He⁺ in a 120° wedge of a ball: Temple and Lehmann bounds

In atomic units, H = −½∇² − 2/r acts in the 3D continuum region r < 6, 0 < φ < 2π/3, with ψ = 0 at r = 6 and ψ = 0 on the flat part of the boundary. The wave function is regular at r = 0. Enclose E, the lowest level with the angular factor (sin θ)^(3/2) sin(3φ/2). Levels are counted within that sector.

Bounds, including intermediate ones, are rounded outwards (lower ones down, upper ones up). Gaps and percentages come from the printed numbers.

If E < ρ ≤ E₂, the second level, then (H − E)(H − ρ) ≥ 0. That gives Temple's E ≥ ⟨H⟩ − variance/(ρ − ⟨H⟩) whenever ⟨H⟩ < ρ. Removing the wall at r = 6 lowers every level, to the Coulomb level n = 3/2 + 2 = 7/2, so E₂ ≥ −2²/(2·3.5²) ≥ −0.1633. A share 0.57 of the kinetic energy holds −2/r above its level n = 5/2, −0.32/0.57. The other 0.43 sees the empty cavity, whose second level exceeds 0.984, so E₂ ≥ 0.43·0.984 − 0.32/0.57 ≥ −0.1383. The tangent 2/r ≤ (55/32)/r² + 32/55 turns the empty cavity's Bessel order 2 into 3/4. That function's second positive zero exceeds 6.652, so E₂ ≥ 6.652²/72 − 32/55 ≥ 0.03275. Rounding down, take ρ = 0.03.

The angular factor is an eigenfunction of the angular Laplacian with eigenvalue −15/4. Put r = 6x and write the radial function as r^(3/2) f(x). On 0 < x < 1,
  Hf = [−x f″ − 5f′ − 24f]/(72x).
The measure is x⁵ dx, and f needs f(1) = 0. The first three basis functions are
  f₁ = 1 − x,  Hf₁ = −(19/72)/x + 1/3
  f₂ = x − x²,  Hf₂ = −(5/72)/x − 1/6 + (1/3)x
  f₃ = x² − x³,  Hf₃ = −1/6 − (1/24)x + (1/3)x²
i, j | ⟨fᵢ, fⱼ⟩ | ⟨fᵢ, Hfⱼ⟩ | ⟨Hfᵢ, Hfⱼ⟩
1, 1 | 1/168 | −13/15120 | 77/103680
1, 2 | 1/252 | −1/3024 | 509/725760
2, 2 | 1/360 | 0 | 37/48384
1, 3 | 1/360 | −1/12096 | 257/362880
2, 3 | 1/495 | 1/6720 | 61/72576
3, 3 | 1/660 | 1/3960 | 1403/1451520

Alone, f₁ has ⟨H⟩ = −13/90 ≈ −0.1444 and variance 0.10390. Subtracting 0.10390/0.1744 ≈ 0.596 gives E ≥ −0.741.
The 2×2 secular equation 180ε² − 54ε − 25 = 0 has roots −0.25173 and 0.55174 (rounded up), so E ≤ −0.25173. Lehmann's vector, which maximizes the Temple bound, is near
  f = 4f₁ − 3f₂ = 4 − 7x + 3x²,
  Hf = −(61/72)/x + 11/6 − x,
with ⟨H⟩ = −44/189 ≈ −0.23280 and variance 0.02313. Subtracting 0.02313/0.2628 ≈ 0.08801 gives E ≥ −0.3209.
The 3×3 secular equation 8064ε³ − 14112ε² − 1012ε + 979 = 0 has roots −0.27759, 0.24540 and 1.7822 (rounded up), so E ≤ −0.27759. Lehmann's vector is near
  f = 9f₁ − 14f₂ + 6f₃ = 9 − 23x + 20x² − 6x³,
  Hf = −(101/72)/x + 13/3 − (59/12)x + 2x²,
with ⟨H⟩ = −309/1157 ≈ −0.267070 and variance 0.0097832. Subtracting 0.0097832/0.29707 ≈ 0.032932 gives E ≥ −0.3001.

More polynomials close the gap, which is given relative to Δ = E₂ − E ≈ 0.503:
functions | Ritz upper | Temple with Ritz's vector | Lehmann lower | gap/Δ | seconds
1 | −0.14 | −0.75 | −0.75 | 1.2 | 0.001
2 | −0.251 | −0.422 | −0.321 | 0.14 | 0.002
3 | −0.277 | −0.334 | −0.300 | 0.046 | 0.003
4 | −0.2819 | −0.2913 | −0.2869 | 0.0099 | 0.005
6 | −0.282317 | −0.282365 | −0.282342 | 5.0e-5 | 0.007
8 | −0.282318167 | −0.282318220 | −0.282318191 | 4.8e-8 | 0.01

The lower bound that each floor gives, with three functions (the last is min Hψ/ψ for a polynomial with one node):
floor | ρ | Lehmann
free atom | −0.1633 | −0.3480
shared kinetic energy | −0.1383 | −0.3343
inverse-square tangent | 0.03275 | −0.2995
local energy | 0.22 | −0.2837
At ρ = 0.03, raising the lower bound from −0.300 to −0.282318191 closes 77% of the 3-function gap.

The sector's lowest level of H + g/r is concave in g, with slope ⟨1/r⟩. Local-energy bounds put it above −0.24460 at g = 0.1, above −0.32089 at g = −0.1 and below −0.28231 at g = 0. The two chords give 0.3771 ≤ ⟨1/r⟩ ≤ 0.3858.